Band bottom of a body-centred orthorhombic array of quantum dots with space group Immm

A particle in the infinite continuum has H = −∇²/(4π²) + V. The cell is spanned by perpendicular vectors of lengths 1, 0.8 and 1.25, with the extra translation (1/2, 1/2, 1/2). With centres in fractional coordinates, V = −2 in a ball of radius 0.33 centred at (0, 0, 0); and V = 0 elsewhere. Bound its least energy E₀.

Bounds are rounded outwards (lower ones down, upper ones up), and each term in a sum's upper bound is rounded up. Percentage widths come from the printed numbers.

The balls fill f = 2×(4π/3)×0.33³ ≈ 0.301065 of the cell. So ⟨V⟩ ≈ −0.60213, its variance is σ² ≈ 0.8417, and −2 ≤ E₀ ≤ −0.602. Wave vectors are listed in the reciprocal basis, so exp(2πi G·r) is periodic for integers G = (h, j, l) with h + j + l even, and |G|² = h² + 1.5625j² + 0.64l². The ground state is periodic, and every wave but the constant has kinetic energy t = |G|² ≥ 1.64. Temple's bound is ⟨V⟩ − σ²/(1.64 − 2 − ⟨V⟩) ≥ −4.08, no better than min V. Capping all those t at 1.64 lowers H to 1.64 + V minus 1.64 times the projector on the constant. So E is a lower bound if 1.64 + V − E is positive, with harmonic mean at least 1.64. At E = −1.19 that mean is 1/(0.301065/0.83 + 0.698935/2.83) ≈ 1.6401.

The Fourier coefficients are V(G) = V f F S, where F = 3(sin x − x cos x)/x³ at x = 2π|G| × radius, and S is the mean of exp(−2πi G·r) over the centres. Let w sum |V(G)|² over a set of equivalent G, so that by Parseval the w total σ². Off the constant, H ≥ t − 2, so by the Schur complement any E below −0.36 with Σ w/(t − 2 − E) ≤ ⟨V⟩ − E is a lower bound. Try E = −1.192, with F and w calculated from unrounded values:

G | count | t | x | F | S | w | w/(t − 0.808) ≤
(1, 0, 1) | 4 | 1.64 | 2.66 | 0.451 | 1 | 0.2951 | 0.3547
(0, 1, 1) | 4 | 2.2025 | 3.08 | 0.323 | 1 | 0.1511 | 0.1084
(0, 0, 2) | 2 | 2.56 | 3.32 | 0.254 | 1 | 0.04678 | 0.0268
(1, 1, 0) | 4 | 2.5625 | 3.32 | 0.254 | 1 | 0.09323 | 0.0532
(2, 0, 0) | 2 | 4 | 4.15 | 0.058 | 1 | 0.00244 | 0.0008
(1, 1, 2) | 8 | 5.1225 | 4.69 | −0.026 | 1 | 0.00202 | 0.0005
(2, 1, 1) | 8 | 6.2025 | 5.16 | −0.069 | 1 | 0.0137 | 0.0026
(0, 2, 0) | 2 | 6.25 | 5.18 | −0.070 | 1 | 0.00354 | 0.0007

The remaining 0.234, or 28% of σ², has t ≥ 6.56 and adds at most 0.0407. The total, 0.5884, is under ⟨V⟩ − E ≥ 0.5898, so E₀ ≥ −1.192, which is worse than −1.19.

In real space, cut out a ball of radius 0.4 around each dot, with a free (Neumann) wall, which can only lower the energy. These don't overlap, and H ≥ 0 between them. At E = −1.29 the radial solution sin(qr)/r has q ≈ 5.294, no node, and u′/u ≈ −3.97 at r = 0.33. The outer solution, with decay rate 7.136 and no slope at the wall, has the lower value −3.98 there. Joined, they make a positive u with Hu ≥ Eu, so E₀ ≥ −1.29, which is no better than −1.19.

Now keep all waves below t = Λ, and write [g] for a function's matrix in them. Schur's bound subtracts ([V²] − [V]²)/(Λ − 2 − E) from [V]. Capping the kinetic energy at Λ replaces [V] by [1/(Λ + V − E)]⁻¹ − Λ + E, since a positive g is at least [1/g]⁻¹. Either way, E is a lower bound if t plus that matrix has no eigenvalue below E.

waves | Λ | Ritz (upper) | Schur | capped | width/(⟨V⟩ − E₀) | time
1 | 1.64 | −0.60 | −1.41 | −1.19 | 150% | 5 ms
15 | 4 | −0.977 | −1.061 | −1.040 | 16% | 6 ms
55 | 8.81 | −0.986 | −1.013 | −1.009 | 5.9% | 7 ms
147 | 17.6 | −0.9918 | −1.0003 | −0.9999 | 2.1% | 35 ms
395 | 33.3 | −0.9937 | −0.9969 | −0.9968 | 0.79% | 0.3 s
993 | 61.4 | −0.9944 | −0.9957 | −0.9956 | 0.31% | 3.0 s

So −0.9956 ≤ E₀ ≤ −0.9944. The table's percentages take ⟨V⟩ − E₀ as 0.39227. From 147 waves on, the width falls about as Λ^−1.5. The Ritz state has kinetic energy 0.40, and 70% of its weight in the balls, which fill 30%.

Second-order perturbation theory has Σw/t ≈ 0.1799 + 0.0686 + 0.0183 + 0.0364 + 0.0006 + 0.0004 + 0.0022 + 0.0006, plus at most 0.0357. Its energy, in [−0.945, −0.909], is provably too high.

At other strengths:

V scaled by | ⟨V⟩ | capped, one wave | E₀ from 395 waves
−1 | 0.602 | 0.295 | [0.3787, 0.3810]
0.25 | −0.151 | −0.187 | [−0.1725, −0.1722]
1 | −0.602 | −1.190 | [−0.9968, −0.9937]
4 | −2.409 | −6.930 | [−6.368, −6.349]